Grand potential of free fermions on a three-dimensional net with coordination 7 at T = 1

The infinite net has sites A and B in each cell (r₁,r₂,r₃). The bonds are A–A(0,1,0), A–B, A–B(1,0,0), A–B(0,−1,0), A–B(0,0,−1), A–B(0,−1,−1), B–B(1,0,0) and their translates, where a bare letter means cell 0. Spinless fermions hop with the one-particle matrix h, whose elements are −1 on every bond, with site energies −1 on A and 1 on B measured from the chemical potential. With Boltzmann's constant 1, bound W = −T ln 2 − Ω, where Ω is the grand potential per site.

Bounds are rounded outwards (lower ones down, upper ones up), and the gaps between them come from the printed numbers.

Over h's eigenvalues ε, Ω = ⟨ε⟩/2 − T⟨ln 2cosh(ε/2T)⟩. So W is the mean of g(x) = ln cosh((1/2)√x) over the spectrum of x = h². As a sum of T ln(1 + x/ν²) over Matsubara frequencies ν, g has derivatives of alternating sign. The largest absolute row sum of h is 8, so x ≤ 64.

Summing the squares in a row of hᵏ gives the diagonal of h²ᵏ.
At A, h²: 8×1² = 8; h⁴: 8² + 2×4² + 4×2² + 30×1² = 142; h⁶: 22² + 2×19² + 18² + 2×17² + 16² + 14² + 2×8² + 4×7² + 4×6² + 10×5² + 7×4² + 8×3² + 21×2² + 38×1² = 3584.
At B, h²: 8×1² = 8; h⁴: 8² + 6×2² + 30×1² = 118; h⁶: 18² + 2×17² + 3×16² + 14² + 2×6² + 8×5² + 10×4² + 10×3² + 27×2² + 38×1² = 2534.

For k = 0, 1, …, the moments mₖ = ⟨xᵏ⟩ begin 1, 8, 130, 3059, 91566, 3169243, 119490979, 4749591757. The means of (64 − x)xᵏ begin 56, 382, 5261, 104210, 2690981, 83340573.

A Gauss, Radau or Lobatto rule replaces the spectrum by a few weighted nodes with the same moments up to order K, fixing none, one or both ends of x's range as nodes. The others are the roots of a polynomial that is orthogonal under the weight which vanishes at those ends. The rule integrates a Hermite interpolant of g, whose remainder has one sign, so rules with a node at 0 give lower bounds and the others upper bounds.
K = 1: Lobatto gives (7/8) g(0) + (1/8) g(64), so W ≥ 0.413.
   Gauss gives g(8), so W ≤ 0.779.
K = 2: Radau gives (33/65) g(0) + (32/65) g(65/4), so W ≥ 0.659.
   Radau gives 0.9794 g(191/28) + (33/1601) g(64) ≈ 0.6695 + 0.0682, so W ≤ 0.738.
K = 3: Lobatto gives 0.4416 g(0) + 0.5522 g(5261/382) + 0.006166 g(64) ≈ 0 + 0.655 + 0.020, so W ≥ 0.675.
   Gauss, from the roots of 22x² − 673x + 2524, gives 0.8341 g(4.376) + 0.16593 g(26.214) ≈ 0.3914 + 0.3108, so W ≤ 0.703.
K = 4: Radau, from the roots of 7572x² − 334858x + 2546099, gives 0.3345 g(0) + 0.6045 g(9.756) + 0.060997 g(34.468) ≈ 0 + 0.5511 + 0.1369, so W ≥ 0.6880.
   Radau, from the roots of 148692x² − 3826058x + 12130099, gives 0.770712 g(3.7034) + 0.227025 g(22.03) + 0.00226305 g(64) ≈ 0.3124 + 0.3775 + 0.0075, so W ≤ 0.6974.
K = 5: Lobatto, from the roots of x² − 39.547x + 271.85, gives 0.3091 g(0) + 0.6060 g(8.858) + 0.08411 g(30.69) + 0.0007885 g(64) ≈ 0 + 0.5119 + 0.1750 + 0.0026, so W ≥ 0.6895.
   Gauss, from the roots of 851595x³ − 47461032x² + 586165283x − 1124417209, gives 0.5999 g(2.345) + 0.3672 g(14.47) + 0.03289 g(38.92) ≈ 0.1609 + 0.4520 + 0.0799, so W ≤ 0.6928.

Gaps are relative to the last row's midpoint, W ≈ 0.692, and some odd K are skipped.
K | W ≥ | W ≤ | gap/W
6 | 0.6910 | 0.6923 | 0.19%
7 | 0.69123 | 0.69169 | 0.066%
8 | 0.69144 | 0.69162 | 0.026%
10 | 0.691499 | 0.691526 | 0.0039%
12 | 0.6915082 | 0.6915122 | 0.00058%
14 | 0.69150946 | 0.69151009 | 9.1×10⁻⁵%
These rules and 14 exact moments took 0.2 s. The high-temperature series begins 1 − 65/96 + 3059/2880 − 86479/35840 ≈ −1.028, with growing terms from the second on. Over a range of T, K = 8 gives:
T | W ≥ | W ≤
4 | 0.240332 | 0.240333
2 | 0.437201 | 0.437202
1 | 0.69144 | 0.69162
1/2 | 0.9134 | 0.9187
1/4 | 1.048 | 1.072

The derivatives of ½√x tanh(√x/2T) and of √x alternate too. At K = 14, the first gives the energy −1.0591238 ≤ ⟨H − μN⟩ ≤ −1.0591159 per site, hence for the entropy s = (⟨H − μN⟩ − Ω)/T, 0.3255328 ≤ s ≤ 0.3255414. The second gives −1.231 ≤ Ω ≤ −1.207 at T = 0.